Bound states of a waveguide junction with three leads

· · · A · · ·
· · · B C · ↑
· · · D E F G
H I J K L · ↓
· M N O · · ·
· · · ↓ · · ·

The lettered columns are 1, 1, 1, 1, 2, 2 and 3 wide, and the rows, from the top, 3, 1, 2, 3 and 1 high. Each arrow continues its row or column to infinity. With hard walls, bound the eigenvalues λₙ of −∇² below the continuum.

Bounds are rounded outwards (lower ones down, upper ones up). Gaps and binding energies come from the printed numbers.

The leads are 1 and 3 wide, so the continuum's edge is π²/9 = 1.096623. Hersch's method gives each shared border its own number p, and adds p∫ψ² over that border to the energy on one side and −p∫ψ² on the other, which changes nothing in total. Each piece then separates into intervals with these Robin coefficients at their ends (∞ at walls), and λ₁ is at least the lowest piece's level. The table gives each interval's two coefficients and its ground state, with rounded constants and coordinates measured within the piece, and adds up the exact levels, each rounded down.

piece | x ends: ground state | y ends: ground state | level ≥
A | (∞, ∞): sin(πx) | (−3.01, ∞): sinh(3.01(3−y)) | 9.869 − 9.061 = 0.808
B | (∞, −0.83): sin(0.702x) | (−0.61, 3.01): sin(0.557(1−y) + 0.18) | 0.492 + 0.310 = 0.802
C | (0.83, ∞): sin(1.11(2−x)) | (−1.13, ∞): sinh(0.633(1−y)) | 1.225 − 0.401 = 0.824
D | (∞, −0.45): sin(1.22x) | (−0.81, 0.61): cosh(0.819(2−y) + 0.96) | 1.479 − 0.671 = 0.808
E | (0.45, 1.27): sin(0.775(2−x) + 0.55) | (−0.14, 1.13): sin(0.445(2−y) + 0.38) | 0.600 + 0.198 = 0.798
F | (−1.27, −0.11): cosh(1.29(2−x) − 0.086) | (∞, ∞): sin(πy/2) | −1.658 + 2.467 = 0.809
G | (0.11, ∞): sin(0.586(3−x)) | (0.54, 0.54): cos(0.675y − 0.67) | 0.342 + 0.455 = 0.797
H | (∞, −1.09): sinh(0.524x) | (∞, ∞): sin(πy/3) | −0.275 + 1.096 = 0.821
I | (1.09, −0.46): sin(0.326x + 0.29) | (1.15, ∞): sin(0.837(3−y)) | 0.106 + 0.701 = 0.807
J | (0.46, −0.2): cos(0.393x − 0.86) | (0.91, ∞): sin(0.806(3−y)) | 0.154 + 0.649 = 0.803
K | (0.2, 0.17): cos(0.599x − 0.32) | (1.31, 0.81): sin(0.663y + 0.47) | 0.358 + 0.439 = 0.797
L | (−0.17, ∞): sin(0.659(2−x)) | (∞, 0.14): sin(0.600y) | 0.434 + 0.360 = 0.794
M | (∞, −0.54): sin(1.12x) | (∞, −1.15): sinh(0.681y) | 1.259 − 0.464 = 0.795
N | (0.54, 0.09): cos(0.746x − 0.63) | (∞, −0.91): sin(0.515y) | 0.557 + 0.265 = 0.822
O | (−0.09, ∞): sin(1.51(1−x)) | (3.01, −1.31): sinh(1.22y + 0.43) | 2.284 − 1.478 = 0.806

The lead at O, with p = −3.01, has π² − 3.01² ≥ 0.809 and the leads at G, with p = −0.54, have π²/9 − 0.54² ≥ 0.805. So λ₁ ≥ 0.794.

Cutting off a lead 1.5 widths down with a Robin wall of coefficient κ leaves a tail that costs at least its threshold minus κ². So λₙ is at least the smaller of that and the cut region's n-th level, which finite elements bound by Lehmann–Goerisch. The same functions, with tails that decay at the rate κ, give upper bounds. Binding is the edge minus the upper bound.

n | widest lead's κ | lower | upper | binding/edge | gap/binding
1 | 0.4328 | 0.909162 | 0.909209 | 17.1% | 0.025%
2 | 0.2307 | 1.04335 | 1.04338 | 4.86% | 0.056%

Neumann cuts at the arrows' tails (Robin ones in narrower leads) leave level 3 at or above 1.356, so exactly two levels lie below the edge. The maps give the trial probabilities in percent (uncertified), with the sign of ψ, or ± where both signs matter.

n = 1, with under 1% in the leads (rounding makes the sum 99%):
 ·  ·  · <1  ·  ·  ·
 ·  ·  · <1 <1  ·  ·
 ·  ·  ·  3 12 <1 <1
 1  9 21 27 24  ·  ·
 · <1  1  1  ·  ·  ·

n = 2, with 62% in the leads:
  ·   ·   ·  <1   ·   ·   ·
  ·   ·   ·  <1  <1   ·   ·
  ·   ·   ·  <1  <1  +2 +36
 <1  <1  <1  <1  <1   ·   ·
  ·  <1  <1  <1   ·   ·   ·